Intermediate Hamiltonians for the cut-off Coulomb potential in two dimensions

In the continuum in two dimensions, H = −½∇² + V(r) in atomic units, with V(r) = −1/(r + 1). Bound the lowest level E with m = 0 and with |m| = 1, by splitting off a solvable Coulomb Hamiltonian H₀ and projecting the rest on N functions. Errors, in brackets, are relative to the binding energy.

Bounds are rounded outwards (lower ones down, upper ones up), and the Sturmians' κ and Z in the safe direction. Errors come from the printed numbers.

Write H = H₀ + W with W > 0. By Cauchy–Schwarz, W ≥ Σ|i⟩(B⁻¹)ᵢⱼ⟨j| for any N functions, where Bᵢⱼ = ⟨i|1/W|j⟩. Bazley takes H₀'s lowest eigenstates, so the levels are bounded below by those of an N×N matrix, but capped at the first level of H₀ that is left out. Ritz's upper bound uses ⟨i|W|j⟩ in place of B⁻¹. Integrals and eigenvalues are enclosed in interval arithmetic, and errors are measured from the middle of a validated node count's interval. The tables give that matrix's lowest eigenvalue, the cap, and the resulting bounds.

For m = 0, −0.28897714 < E < −0.28897713, and the next level is between −0.09009 and −0.09008. The base potential −1/r leaves W = 1/(r(1 + r)), with 1/W = r + r². H₀'s levels begin −2, −2/9 and −0.08, and its first two reduced radial functions are √r e^(−2r) and (1 − 4r/3)√r e^(−2r/3). In the first, ⟨1/W⟩ = 7/8 = 0.875, whose inverse 1.14286 replaces ⟨W⟩ ≈ 3.30153. For N = 2, with normalized functions, B ≈ [[0.875000, −0.527734], [−0.527734, 18.1250]] and B⁻¹ ≈ [[1.16329, 0.0338706], [0.0338706, 0.0561586]].
N | matrix's lowest | cap | lower | Ritz | lower, next level
1 | −0.8571 | −2/9 | −0.858 (197%) | 1.31 (553%) | −0.223 (148%)
2 | −0.8384 | −0.08 | −0.839 (190%) | −0.216 (25%) | −0.1644 (82%)
3 | −0.8345 | −2/49 | −0.835 (189%) | −0.217 (25%) | −0.1595 (77%)
4 | −0.8331 | −2/81 | −0.834 (189%) | −0.217 (25%) | −0.1580 (75%)
6 | −0.83204 | −2/169 | −0.833 (188%) | −0.217 (25%) | −0.1570 (74%)

Bound Coulomb states are not complete, but the Sturmians Sₙ, which are √r e^(−κr) times Laguerre polynomials orthonormal in the weight 1/r, are. With a base −Z/r, they make H₀ + ½κ² diagonal, with entries κ(n + 0.5) − Z for n = 0, 1, …. Projecting W on Sₙ/r then proves E ≥ −½κ² if that diagonal plus B⁻¹ is positive, and no omitted entry is negative. Any Z ≥ 1 keeps W positive, and Z is taken about as large as the omitted entries allow. The Ritz column uses its own κ, at which −½κ² is its result. For N = 1, κ = 0.76075 and Z = 1.14 give the entries −0.759625 and 0.001125, and B⁻¹ ≈ 0.759628 lifts the first to 3.0×10⁻⁶. For N = 2, κ = 0.760248 and Z = 1.9 give the entries −1.519876, −0.759628 and 0.00062. Then B ≈ [[0.6456618, −0.08235625], [−0.08235625, 0.7643966]], and the sum [[0.0505036, 0.169193], [0.169193, 0.566822]] has determinant 2.8×10⁻⁷.
N | κ | Z | lower | Sturmian Ritz | time
1 | 0.76075 | 1.14 | −0.28938 (0.14%) | −0.235 (19%) | 50 ms
2 | 0.760248 | 1.9 | −0.288989 (0.0041%) | −0.28876 (0.075%) | 0.1 s
3 | 0.7602354 | 2.6 | −0.2889790 (0.00065%) | −0.288960 (0.0059%) | 0.2 s
From below, one Sturmian beats the best result with six bound states.

For |m| = 1, −0.119309754 < E < −0.119309753, and the next level is between −0.05363 and −0.05362. With the base −1/r, H₀'s levels begin −2/9, −0.08 and −2/49, and its first two reduced radial functions are r^(3/2) e^(−2r/3) and (1 − 4r/15)r^(3/2) e^(−2r/5). In the first, ⟨1/W⟩ = 57/4 = 14.25, whose inverse 0.0701754 replaces ⟨W⟩ ≈ 0.158346. For N = 2, with normalized functions, B ≈ [[14.25000, −11.46933], [−11.46933, 102.7500]] and B⁻¹ ≈ [[0.0771025, 0.00860646], [0.00860646, 0.0106930]].
N | matrix's lowest | cap | lower | Ritz | lower, next level
1 | −0.15205 | −0.08 | −0.153 (28%) | −0.063 (47%) | −0.0800 (49%)
2 | −0.1461 | −2/49 | −0.147 (23%) | −0.108 (9.5%) | −0.0684 (28%)
3 | −0.1444 | −2/81 | −0.145 (22%) | −0.1101 (7.7%) | −0.0665 (24%)
4 | −0.1436 | −2/121 | −0.144 (21%) | −0.1108 (7.1%) | −0.0658 (23%)
6 | −0.1430 | −2/225 | −0.143 (20%) | −0.1114 (6.6%) | −0.0653 (22%)

The deeper base −3.6/r, tuned for N = 6, has the levels −2.88, −1.0368 and −648/1225. In its lowest state, ⟨1/W⟩ ≈ 0.267943, whose inverse 3.73214 replaces ⟨W⟩ ≈ 5.18836. For N = 2, with normalized functions, B ≈ [[0.2679428, −0.1082042], [−0.1082042, 0.8707088]] and B⁻¹ ≈ [[3.92933, 0.488304], [0.488304, 1.20917]].
N | matrix's lowest | cap | lower | Ritz | lower, next level
1 | 0.8521 | −1.0368 | −1.037 (769%) | 2.31 (2040%) | −1.037 (1830%)
2 | −0.0454 | −648/1225 | −0.529 (343%) | −0.0004 (99.7%) | −0.529 (886%)
3 | −0.11579 | −0.32 | −0.320 (168%) | −0.1123 (5.9%) | −0.320 (497%)
4 | −0.119549 | −648/3025 | −0.215 (80%) | −0.11899 (0.27%) | −0.215 (301%)
6 | −0.119580 | −0.1152 | −0.11958 (0.23%) | −0.11906 (0.21%) | −0.1152 (115%)
The cap sets the lower bound on E at N = 1, 2, 3 and 4.

With Sturmians, the entries are κ(n + 1.5) − Z. For N = 1, κ = 0.48898 and Z = 1.22 give the entries −0.48653 and 0.00245, and B⁻¹ ≈ 0.486543 lifts the first to 0.000013. For N = 2, κ = 0.488523 and Z = 1.7 give the entries −0.9672155, −0.4786925 and 0.0098305. Then B ≈ [[1.0215847, −0.11125394], [−0.11125394, 1.0834614]], and the sum [[0.0227260, 0.101651], [0.101651, 0.454713]] has determinant 8.8×10⁻⁷.
N | κ | Z | lower | Sturmian Ritz | time
1 | 0.48898 | 1.22 | −0.11956 (0.21%) | −0.1123 (5.9%) | 60 ms
2 | 0.488523 | 1.7 | −0.119328 (0.015%) | −0.11911 (0.17%) | 0.2 s
3 | 0.4884957 | 2.1 | −0.1193141 (0.0036%) | −0.119283 (0.022%) | 0.3 s
4 | 0.4884886 | 2.6 | −0.11931056 (0.00068%) | −0.1193039 (0.0049%) | 0.5 s
From below, one Sturmian beats the best result with six bound states.